Kerr modes with pair hopping on the complete bipartite graph of 2 + 3 sites

The a are boson annihilation operators, with no limit on the numbers n = a†a. Enclose the lowest eigenvalue E₀ of
  (a) H = a₁†a₁ + a₂†a₂ + 4a₃†a₃ + 4a₄†a₄ + 4a₅†a₅ + 5a₁†²a₁² + 5a₂†²a₂² + 4a₃†²a₃² + 4a₄†²a₄² + 4a₅†²a₅² − (2a₁ + 2a₂ + 8a₃ + 8a₄ + 8a₅ + a₃†²a₁² + a₄†²a₁² + a₅†²a₁² + a₃†²a₂² + a₄†²a₂² + a₅†²a₂² + h.c.)
  (b) H = −8a₁†a₁ − 8a₂†a₂ + 6a₃†a₃ + 6a₄†a₄ + 6a₅†a₅ + 4a₁†²a₁² + 4a₂†²a₂² + 4a₃†²a₃² + 4a₄†²a₄² + 4a₅†²a₅² − (4a₁ + 4a₂ + 6a₃ + 6a₄ + 6a₅ + a₃†²a₁² + a₄†²a₁² + a₅†²a₁² + a₃†²a₂² + a₄†²a₂² + a₅†²a₂² + h.c.)
  (c) H = −8a₁†a₁ − 8a₂†a₂ − 4a₃†a₃ − 4a₄†a₄ − 4a₅†a₅ + 9a₁†²a₁² + 9a₂†²a₂² + 8a₃†²a₃² + 8a₄†²a₄² + 8a₅†²a₅² − (6a₁ + 6a₂ + 12a₃ + 12a₄ + 12a₅ + 2a₃†²a₁² + 2a₄†²a₁² + 2a₅†²a₁² + 2a₃†²a₂² + 2a₄†²a₂² + 2a₅†²a₂² + h.c.)

(a) With |A|² = A†A, put each term that changes the n's into a square:
  |a₁² − a₃²|² = a₁†²a₁² + a₃†²a₃² − (a₃†²a₁² + h.c.)
  |a₁² − a₄²|² = a₁†²a₁² + a₄†²a₄² − (a₄†²a₁² + h.c.)
  |a₁² − a₅²|² = a₁†²a₁² + a₅†²a₅² − (a₅†²a₁² + h.c.)
  |a₂² − a₃²|² = a₂†²a₂² + a₃†²a₃² − (a₃†²a₂² + h.c.)
  |a₂² − a₄²|² = a₂†²a₂² + a₄†²a₄² − (a₄†²a₂² + h.c.)
  |a₂² − a₅²|² = a₂†²a₂² + a₅†²a₅² − (a₅†²a₂² + h.c.)
  2|−1 + a₁|² = 2 + 2a₁†a₁ − (2a₁ + h.c.)
  2|−1 + a₂|² = 2 + 2a₂†a₂ − (2a₂ + h.c.)
  8|−1 + a₃|² = 8 + 8a₃†a₃ − (8a₃ + h.c.)
  8|−1 + a₄|² = 8 + 8a₄†a₄ − (8a₄ + h.c.)
  8|−1 + a₅|² = 8 + 8a₅†a₅ − (8a₅ + h.c.)
Since a†²a² = n(n − 1), what is left is −28 and a function of each whole number n:
  2n₁(n₁ − 1) − n₁ ≥ −1, at n₁ = 1
  2n₂(n₂ − 1) − n₂ ≥ −1, at n₂ = 1
  2n₃(n₃ − 1) − 4n₃ ≥ −4, at n₃ = 1
  2n₄(n₄ − 1) − 4n₄ ≥ −4, at n₄ = 1
  2n₅(n₅ − 1) − 4n₅ ≥ −4, at n₅ = 1
The squares are nonnegative, so adding all this gives E₀ ≥ −42.

For an upper bound, take coherent states with α = (0.8, 0.8, 1, 1, 1), which replace each a and a† by its α. Then ⟨H⟩ = 0.64 + 0.64 + 4 + 4 + 4 + 5·0.4096 + 5·0.4096 + 4 + 4 + 4 − 4·0.8 − 4·0.8 − 16 − 16 − 16 − 2·0.64 − 2·0.64 − 2·0.64 − 2·0.64 − 2·0.64 − 2·0.64 = −32.704.

Hence −42 ≤ E₀ ≤ −32.704, a gap of 28% of the trial energy's depth below the vacuum (at 0).

(b) Take
  (1/2)|a₁² − 2a₃²|² = (1/2)a₁†²a₁² + 2a₃†²a₃² − (a₃†²a₁² + h.c.)
  (1/2)|a₁² − 2a₄²|² = (1/2)a₁†²a₁² + 2a₄†²a₄² − (a₄†²a₁² + h.c.)
  (1/2)|a₁² − 2a₅²|² = (1/2)a₁†²a₁² + 2a₅†²a₅² − (a₅†²a₁² + h.c.)
  (1/2)|a₂² − 2a₃²|² = (1/2)a₂†²a₂² + 2a₃†²a₃² − (a₃†²a₂² + h.c.)
  (1/2)|a₂² − 2a₄²|² = (1/2)a₂†²a₂² + 2a₄†²a₄² − (a₄†²a₂² + h.c.)
  (1/2)|a₂² − 2a₅²|² = (1/2)a₂†²a₂² + 2a₅†²a₅² − (a₅†²a₂² + h.c.)
  2|−2 + a₁|² = 8 + 2a₁†a₁ − (4a₁ + h.c.)
  2|−2 + a₂|² = 8 + 2a₂†a₂ − (4a₂ + h.c.)
  6|−1 + a₃|² = 6 + 6a₃†a₃ − (6a₃ + h.c.)
  6|−1 + a₄|² = 6 + 6a₄†a₄ − (6a₄ + h.c.)
  6|−1 + a₅|² = 6 + 6a₅†a₅ − (6a₅ + h.c.)
What is left is −34 and
  (5/2)n₁(n₁ − 1) − 10n₁ ≥ −15, at n₁ = 2
  (5/2)n₂(n₂ − 1) − 10n₂ ≥ −15, at n₂ = 2
  nothing on site 3
  nothing on site 4
  nothing on site 5
So E₀ ≥ −64.

For an upper bound, take coherent states with α = (1.5, 1.5, 1, 1, 1). Then ⟨H⟩ = −8·2.25 − 8·2.25 + 6 + 6 + 6 + 4·5.0625 + 4·5.0625 + 4 + 4 + 4 − 8·1.5 − 8·1.5 − 12 − 12 − 12 − 2·2.25 − 2·2.25 − 2·2.25 − 2·2.25 − 2·2.25 − 2·2.25 = −52.5.

Hence −64 ≤ E₀ ≤ −52.5, a gap of 22% of the trial energy's depth below the vacuum (at 0).

(c) Take
  2|a₁² − a₃²|² = 2a₁†²a₁² + 2a₃†²a₃² − (2a₃†²a₁² + h.c.)
  2|a₁² − a₄²|² = 2a₁†²a₁² + 2a₄†²a₄² − (2a₄†²a₁² + h.c.)
  2|a₁² − a₅²|² = 2a₁†²a₁² + 2a₅†²a₅² − (2a₅†²a₁² + h.c.)
  2|a₂² − a₃²|² = 2a₂†²a₂² + 2a₃†²a₃² − (2a₃†²a₂² + h.c.)
  2|a₂² − a₄²|² = 2a₂†²a₂² + 2a₄†²a₄² − (2a₄†²a₂² + h.c.)
  2|a₂² − a₅²|² = 2a₂†²a₂² + 2a₅†²a₅² − (2a₅†²a₂² + h.c.)
  |−3 + 2a₁|² = 9 + 4a₁†a₁ − (6a₁ + h.c.)
  |−3 + 2a₂|² = 9 + 4a₂†a₂ − (6a₂ + h.c.)
  2|−3 + 2a₃|² = 18 + 8a₃†a₃ − (12a₃ + h.c.)
  2|−3 + 2a₄|² = 18 + 8a₄†a₄ − (12a₄ + h.c.)
  2|−3 + 2a₅|² = 18 + 8a₅†a₅ − (12a₅ + h.c.)
What is left is −72 and
  3n₁(n₁ − 1) − 12n₁ ≥ −18, at n₁ = 2
  3n₂(n₂ − 1) − 12n₂ ≥ −18, at n₂ = 2
  4n₃(n₃ − 1) − 12n₃ ≥ −16, at n₃ = 2
  4n₄(n₄ − 1) − 12n₄ ≥ −16, at n₄ = 2
  4n₅(n₅ − 1) − 12n₅ ≥ −16, at n₅ = 2
So E₀ ≥ −156.

For an upper bound, take coherent states with α = (1.4, 1.4, 1.4, 1.4, 1.4). Then ⟨H⟩ = −8·1.96 − 8·1.96 − 4·1.96 − 4·1.96 − 4·1.96 + 9·3.8416 + 9·3.8416 + 8·3.8416 + 8·3.8416 + 8·3.8416 − 12·1.4 − 12·1.4 − 24·1.4 − 24·1.4 − 24·1.4 − 4·3.8416 − 4·3.8416 − 4·3.8416 − 4·3.8416 − 4·3.8416 − 4·3.8416 = −120.1312.

Hence −156 ≤ E₀ ≤ −120.1312, a gap of 30% of the trial energy's depth below the vacuum (at 0).